Levels of a potential that changes its power, bounded by its classical partition function

In the continuum in three dimensions, H = −∇² + V(r) (ħ = 1, mass ½), with V(r) = 4r³/(1 + r). Bound the lowest level E for ℓ = 0, 1, 2, 4, 6, 7 and 9, from integrals of the Boltzmann factor e^(−tV). Errors, in brackets, are relative to the kinetic energy.

Bounds are rounded outwards (lower ones down, upper ones up). Errors come from the printed numbers, unless stated otherwise.

Dividing out r^ℓ makes each of these levels a ground state in D = 3 + 2ℓ dimensions. There the classical partition function is Z = cJ/t^(D/2), with J = ∫r^(D−1) e^(−tV) dr and c = 2^(1−D)/Γ(D/2). Golden–Thompson gives e^(−tE) ≤ Z for every t (Symanzik's bound). One can instead bound the kinetic energy by the density's entropy (log-Sobolev), and then use Gibbs' variational principle. That raises the bound to E ≥ (D ln(e/2) − ln Z)/t, which is exact for an oscillator. For comparison, Hardy's inequality gives E ≥ min[V + 0.25(D − 2)²/r²]. From above, ψ = e^(−tV/2) has the energy ⟨V⟩ + 0.25t²⟨V′²⟩, where V′ = 4r²(3 + 2r)/(1 + r)². Integrals are enclosed in interval arithmetic, and errors are measured from the middle of a validated node count's interval.

For ℓ = 0, D = 3, c = 1/(2√π) and 4.38081 < E < 4.38082, with a kinetic energy near 2.42.
- Hardy's inequality gives the minimum of V + 0.25/r², at r ≈ 0.60, so E ≥ 1.23 (130%).
- Symanzik, at t = 0.87: J ≈ 0.1915 and ln Z ≈ −2.709, so E ≥ 3.11 (53%).
- Log-Sobolev, at t = 0.62: J ≈ 0.288491, so tE is at least about 0.92056 + 1.79155, and E ≥ 4.3743 (0.27%). Numerically, Gibbs' step causes 76% of the unrounded error.
- The trial state, at t = 0.62: ⟨V⟩ ≈ 1.9640 and ⟨V′²⟩ ≈ 25.3818, so E ≤ 4.404 (0.96%).

The log-Sobolev bound in the other sectors:
ℓ | c | t | J | ln Z | lower
1 | 1/(12√π) | 0.6 | 0.289085 | −3.02124 | 7.5925 (0.15%)
2 | 1/(120√π) | 0.59 | 0.457903 | −4.29424 | 10.9189 (0.094%)
4 | 1/(30240√π) | 0.573 | 2.77759 | −6.80492 | 17.7666 (0.047%)
6 | 1/(17297280√π) | 0.564 | 35.5559 | −9.37206 | 24.7781 (0.028%)
7 | 1/(518918400√π) | 0.56 | 158.362 | −10.64628 | 28.3263 (0.023%)
9 | 1/(670442572800√π) | 0.554 | 4387.16 | −13.21593 | 35.4870 (0.016%)

The other two lower bounds, the trial state's upper bound, and the true level with its uncertified kinetic energy:
ℓ | Hardy | Symanzik | trial state | E between | ⟨T⟩
1 | 4.24 (81%) | 5.41 (53%) | 7.619 (0.49%) | 7.59858 and 7.59859 | 4.16
2 | 7.46 (58%) | 7.80 (53%) | 10.943 (0.31%) | 10.92450 and 10.92451 | 5.95
4 | 14.20 (37%) | 12.74 (52%) | 17.786 (0.15%) | 17.77113 and 17.77114 | 9.60
6 | 21.1 (28%) | 17.8 (52%) | 24.794 (0.091%) | 24.78186 and 24.78187 | 13.3
7 | 24.6 (25%) | 20.3 (53%) | 28.341 (0.073%) | 28.32985 and 28.32986 | 15.2
9 | 31.8 (20%) | 25.5 (53%) | 35.4995 (0.050%) | 35.49010 and 35.49011 | 18.9

Hardy beats Symanzik for ℓ = 4, 6, 7 and 9, but never beats log-Sobolev here.